Delsarte–Yudin bounds for 65 axes on ℝP³ with the flat-topped repulsion exp(−(r/0.6)⁸)

N = 65 undirected axes in ℝ⁴ act as classical particles. Two at an angle θ have the distance r = sin θ. (As unit quaternions they are orientations of a rigid body, and θ is half the rotation angle.) The energy E sums exp(−(r/0.6)⁸) over all 2080 pairs, and E₀ is its minimum. Particles may coincide.

Bounds are rounded outwards (lower ones down, upper ones up). Gaps and the slack on the trial come from the printed bounds, and shares of the slack are rounded so that they add up.

Write exp(−(r/0.6)⁸) as f(t), with t = cos²θ. The zonal polynomials of ℝP³ are P₁ = (4t − 1)/3, P₂ = (16t² − 12t + 1)/5, P₃ = (64t³ − 80t² + 24t − 1)/7, P₄ = (256t⁴ − 448t³ + 240t² − 40t + 1)/9, P₅ = (1024t⁵ − 2304t⁴ + 1792t³ − 560t² + 60t − 1)/11, … By the addition theorem, each structure factor S_k = 1 + (2/65) Σ_pairs P_k(t) is a sum of squares. For h = Σ c_k P_k,
E = 2112.5 c₀ − 32.5 h(1) + Σ_pairs (f − h) + 32.5 Σ_(k≥1) c_k S_k,
so E₀ ≥ 2112.5 c₀ − 32.5 h(1) if h ≤ f and c₁, c₂, … ≥ 0. Numerically f = 0.0929 + 0.584 P₁ + 0.694 P₂ + 0.104 P₃ − 0.449 P₄ − 0.325 P₅ + 0.134 P₆ + … The negative P₄ term rules out h = f.

Linear programs find h, and interval arithmetic proves h ≤ f. The dual optimum (uncertified) gives a particle w partners at each contact point t, and its first negative S_k shows the least degree worth trying next. Up to degree 1 nothing beats h = 0 noticeably.
degree | t (w) with w ≥ 0.01 | f(t) | lower bound | next S_k ≤ −0.002 (k ≤ 20) | seconds
2 | 0 (31.4), 0.467 (32.6) | <10⁻¹², 0.008 | 8.7 | S₃ = −6.9 | 0.04
3 | 0.056 (38.1), 0.479 (24.5), 1 (1.4) | <10⁻¹², 0.012, 1 | 54.5 | S₆ = −2.9 | 0.04
6 | 0 (13.2), 0.095 (25.6), 0.479 (23.8), 1 (1.4) | <10⁻¹², <10⁻¹², 0.012, 1 | 56.60 | – | 0.05

The best of 300 descents puts the particles on 24 sites, to within r = 0.02: 17 sites holding 3 and 7 sites holding 2. Between sites t runs from 2×10⁻⁷ to 0.508. Its S_k start 0.050, 0.074, 0.17, 6.3, 3.0, 1.3. Its verified energy gives 56.60 ≤ E₀ ≤ 64.57. Relative to the upper bound, the gap is 87% at degree 2, 16% at 3 and 12% at 6.

A short certificate is exactly
h = 0.042 + 0.292 P₁ + 0.421 P₂ + 0.218 P₃ + 0.026 P₆,
with h ≤ f proved on 13 subintervals. It has h(1) = 0.999 against f(1) = 1, so E₀ ≥ 56.25. Its slack on the trial is 8.32. From unrounded values, the S_k supply 45.6% of that, including S₁ (5.7%), S₂ (12.3%), S₃ (14.6%) and S₆ (13.0%). The table shares out the rest, assigning the trial's pairs to the nearest local minimum of f − h.
t | P₁, P₂, P₃, P₆ | f | h | pairs | share of slack
0 | −0.333, 0.2, −0.143, 0.077 | <10⁻¹² | −0.0003 | 686 | 3.9%
0.094 | −0.208, 0.003, 0.086, −0.05 | <10⁻¹² | −0.0001 | 520 | 12.3%
0.479 | 0.305, −0.215, −0.118, −0.093 | 0.0124 | 0.0124 | 816 | 37.5%
1 | 1, 1, 1, 1 | 1.0000 | 0.9990 | 58 | 0.7%

The same h gives E₀ ≥ 0.021N² − 0.4995N for every N.
N | lower | trial's sites × occupancy | upper
63 | 51.88 | 1×4 + 11×3 + 13×2 | 61.83
64 | 54.0 | 1×4 + 15×3 + 7×2 + 1×1 | 64.2
65 | 56.25 | 17×3 + 7×2 | 64.57
66 | 58.5 | 1×4 + 17×3 + 5×2 + 1×1 | 68.6
67 | 60.80 | 1×4 + 17×3 + 6×2 | 69.97

Must particles come close? If all pairs have r ≥ r₀, h ≤ f is only needed there, and degree 20 gives E ≥ 57.14 for r₀ = 0.05, E ≥ 58.92 for r₀ = 0.1 and E ≥ 70.06 for r₀ = 0.2. The last exceeds the upper bound, so every ground state has a pair with r < 0.2.